²²Ne in the p1/2–s1/2–d5/2 shell model with a contact force, spin 0

²²Ne is modelled as four protons and six neutrons outside an inert ¹²C core, in the finite basis of the orbits 0p1/2, 1s1/2 and 0d5/2 at ε = 0, 3.1 and 3.9 MeV. They interact only through the contact force −C b³ δ(r₁ − r₂), for oscillator orbitals of length b, with C = 80 MeV for pairs of isospin 0 and 50 MeV for isospin 1. Bound E, the lowest of the 256 levels with spin I = 0 and either parity.

Bounds are rounded outwards (lower ones down, upper ones up). Gaps come from the printed numbers, and each set of other percentages is rounded to sum to 100%, counting any unlisted rest.

Diagonal elements of the interaction V, in MeV:
p1/2–p1/2, J = 0, 1: −1.32, −2.12
p1/2–s1/2, J = 0, 1: −2.33, −1.55 (T = 0) and 0, −0.49 (T = 1)
p1/2–d5/2, J = 2, 3: −2.96, −1.69 (T = 0) and 0, −0.79 (T = 1)
s1/2–s1/2, J = 0, 1: −2.03, −3.25
s1/2–d5/2, J = 2, 3: −0.63, −1.59 (T = 0) and −0.60, 0 (T = 1)
d5/2–d5/2, J = 0…5: −2.50, −2.17, −0.57, −1.22, −0.24, −1.90
Between J = 0 pairs in p1/2, s1/2, d5/2, V ≈ [−1.32, −0.73, −1.60; −0.73, −2.03, −0.86; −1.60, −0.86, −2.50].

Average over all determinants of protons (p1/2)² (s1/2)², neutrons (p1/2)² (s1/2)² (d5/2)². Pair counts times means of the unrounded V, isospin 0 then 1, are 3·(−2.1165) + 3·(−1.3228) for p1/2–p1/2, 4·(−1.7461) + 12·(−0.3638) for p1/2–s1/2, 2·(−2.2223) + 6·(−0.4630) for p1/2–d5/2, 3·(−3.2540) + 3·(−2.0338) for s1/2–s1/2, 2·(−1.1905) + 6·(−0.2480) for s1/2–d5/2 and 1·(−0.5000) for d5/2–d5/2. With Σε = 20.2, this centroid, taken without regard to spin, is −28.92.

H is the sum over 45 pairs of V + (ε₁ + ε₂)/9, whose lowest eigenvalues, with their (J, T), are at least −3.725 (1⁺, 0), −3.641 (0⁺, 1), −2.530 (2⁻, 0), −2.006 (1⁺, 0) and −1.984 (0⁻, 0). So E ≥ 45·(−3.725) ≥ −167.63. By Yang's bound one pair state holds at most 10·12/(2·20) = 3 pairs, so filling the multiplets gives E ≥ 9·(−3.725) + 9·(−3.641) + 15·(−2.530) + 9·(−2.006) + 3·(−1.984) ≥ −128.25.

Minimizing ⟨H⟩ over two-body density matrices that obey necessary conditions gives a lower bound. Coupled to good angular momentum, the matrix has 30 entries, with ⟨I²⟩ = 0 and ⟨T²⟩ ≥ 2. D, Q and G require ⟨O†O⟩ ≥ 0 for O = aa, a†a† and a†a, and T1 and T2 require ⟨O†O + OO†⟩ ≥ 0 for a†a†a† and a†a†a, in blocks labelled by the rank, parity and isospin of O. Where a row's optimum clearly violates a block not yet imposed, one is named. The last row gives up isospin averaging, to fix exactly Z = 4 valence protons.
conditions | blocks, largest size | E ≥ | gap | violated eigenvalue | time
D | 16, 3 | −131.59 | 2435% | G(1⁺, 0): −6.3 | 20 ms
DQ | 32, 3 | −120.93 | 2172% | G(0⁻, 0): −4.0 | 30 ms
DG | 36, 3 | −38.12 | 127% | Q(1⁺, 0): −0.13 | 40 ms
DQG | 52, 3 | −37.39 | 109% | T2(5/2⁺, 1/2): −0.22 | 60 ms
+T1 | 75, 8 | −36.24 | 81% | T2(5/2⁺, 1/2): −0.091 | 0.1 s
+T2 | 102, 24 | −33.44 | 12% | – | 0.3 s
+sharp Z | 110, 48 | −33.17 | 4.9% | – | 1 s
From above, diagonalization in the better parity sector (2,718 states, 0.2 s) gives −32.97. So −33.17 ≤ E ≤ −32.97 MeV, with the lower bound from the +sharp Z row, whose own certificate isn't printed. Gaps to that upper bound are shares of 4.05 MeV, the trial state's gain below the centroid.

In the trial state, the DQG certificate's squares make up its gap of 4.42 MeV (G 53%, D 32%, Q 15%). Of its 20 G blocks, these matter most. Listed, from unrounded values, are the lowest eigenvalue at the DQ optimum, the MeV lost if the block is dropped, its squares' value in the trial state, and the main transitions in its leading square (where that is well determined).
block | eigenvalue | loss | value | transitions
(1⁺, 1) | −1.81 | 2.1 | 0.81 | 51% s1/2→s1/2, 25% p1/2→p1/2, 24% d5/2→d5/2
(3⁺, 0) | −2.47 | 2.1 | 0.18 | 75% d5/2→d5/2, 24% d5/2→s1/2
(1⁺, 0) | −4.00 | 0.80 | 0.10 | –
(2⁺, 0) | −2.47 | 0.78 | 0.38 | 75% d5/2→s1/2, 19% s1/2→d5/2, 6% d5/2→d5/2
(3⁻, 0) | −2.47 | 0.74 | 0.43 | 82% d5/2→p1/2, 18% p1/2→d5/2
(0⁻, 1) | −1.00 | 0.28 | 0.13 | 79% s1/2→p1/2, 21% p1/2→s1/2
(1⁻, 0) | −4.00 | 0.10 | 0.03 | 75% s1/2→p1/2, 25% p1/2→s1/2
(2⁻, 0) | −2.47 | 0.046 | 0.08 | 95% d5/2→p1/2, 5% p1/2→d5/2

The orbits' occupations (uncertified), and the number of pairs in the fullest J = 0 isotriplet:
optimum | p1/2 | s1/2 | d5/2 | pairs
DQ | 2.00 | 2.00 | 6.00 | 29.80
DQG | 3.50 | 2.75 | 3.76 | 3.30
+T1 | 3.64 | 2.67 | 3.69 | 3.37
+T2 | 3.78 | 3.54 | 2.68 | 3.02
diagonalization | 3.81 | 3.68 | 2.51 | 3.03

The lowest level of each of these spins, with the same H, has these two lower bounds and upper bound:
I | DQG | +T2, proton number fixed exactly | E ≤
0 | −37.39 | −33.17 | −32.97
2 | −36.98 | −32.62 | −30.78
4 | −35.98 | −31.09 | −30.21
6 | −34.27 | −28.20 | −25.55
8 | −31.51 | −23.43 | −22.24
10 | −27.30 | −13.79 | −13.59
Above the I = 0 level, I = 2 lies at 0.35 to 2.39, I = 4 lies at 1.88 to 2.96 and I = 6 lies at 4.77 to 7.62 MeV, and I = 8 and 10 lie above it too.